A renormalized lower bound for the spin-½ XY chain

Each site n ∈ ℤ has a spin Sₙ of length ½ (ħ = 1), and

H = Σₙ [SˣₙSˣₙ₊₁ + 0.25 SʸₙSʸₙ₊₁].

Bound the ground-state energy per site, e, by consistent marginals that a matrix-product tensor compresses.

Bounds are rounded outwards (lower ones down, upper ones up). Gaps come from the printed numbers.

Turning every second spin by π about y makes the summand −SˣₙSˣₙ₊₁ + 0.25 SʸₙSʸₙ₊₁, and all below is in that frame. Take the matrix-product state with A(↑) = [[−4, −1], [−1, 0]] and A(↓) = [[4, −1], [−1, 0]]. On the entries 11, 12, 22 of a symmetric M, its transfer map M → ΣAMAᵀ is [[32, 0, 2], [0, 2, 0], [2, 0, 0]], with leading eigenvalue 16 + 2√65 ≈ 32.12. Contracting with the fixed point [[0.941, 0], [0, 0.059]] (shown rounded) on both sides gives ⟨SˣₙSˣₙ₊₁⟩ = 0.24615 and ⟨SʸₙSʸₙ₊₁⟩ = −0.03089, so e ≤ −0.2538. Bond dimension χ = 16 gives e ≤ −0.253921. The best product state found has −0.250000, which puts the correlation energy at about 0.003921. Gaps to −0.253921, in brackets below, are fractions of that.

Minimizing the energy over density matrices of a window whose left and right marginals agree gives e ≥ −0.313 on 2 sites (15×), −0.2577 on 3 (96%), −0.2577 on 4 (96%), −0.25440 on 5 (12%), −0.25440 on 6 (12%), −0.253997 on 7 (1.9%) and −0.253997 on 8 (1.9%), the last in 9 s.

Beyond six sites, keep only ω = (1⊗W⊗1)ρ(1⊗W⊗1)ᵀ, of side 4χ², where W sends the inner spins to the product of their matrices: ↑↑ → [[17, 4], [4, 1]], ↑↓ → [[−15, 4], [−4, 1]], ↓↑ → [[−15, −4], [4, 1]], ↓↓ → [[17, −4], [−4, 1]], and so on. If R and L multiply in one more spin's matrix on the right and on the left, the next length's ω′ ⪰ 0 has tr_right ω′ = (1⊗R)ω(1⊗R)ᵀ and tr_left ω′ = (L⊗1)ω(L⊗1)ᵀ. The state is also averaged over the rotation by π about z and the rotation by π about x, which the six-site ρ must respect. The true state meets all these conditions whatever the tensor, so each entry below is a lower bound on e. A column ends when it stalls, closes the gap or grows costly.

sites | side of ρ | the tensor above | a χ = 3 tensor with energy −0.253921 | a χ = 4 tensor with energy −0.253921
8 | 256 | −0.253997 (1.9%), 0.08 s | −0.253997 (1.9%), 0.2 s | −0.253997 (1.9%), 2 s
12 | 4096 | −0.253969 (1.2%), 0.2 s | −0.253926 (0.13%), 1 s | −0.253925 (0.10%), 9 s
16 | 65536 | −0.253969 (1.2%), 0.3 s | −0.253924 (0.077%), 2 s | −0.253923 (0.051%), 18 s

Compression leaves a gap of 0.000002 at best in this table, 38 times smaller than the 0.000076 of eight full sites. A random χ = 2 tensor gives −0.253948 (0.69%) on 12 sites, which beats the tensor above there. Altogether −0.253923 ≤ e ≤ −0.253921. The lower bound comes from the table's entry for 16 sites and χ = 4, and the upper from the state with χ = 16, by separate certificates that are not printed.

uncertified mean, in the turned frame | optimum on 16 sites, χ = 4 | a trial state of large χ
SˣₙSˣₙ₊₁ | 0.2460 | 0.2460
SʸₙSʸₙ₊₁ | −0.0315 | −0.0315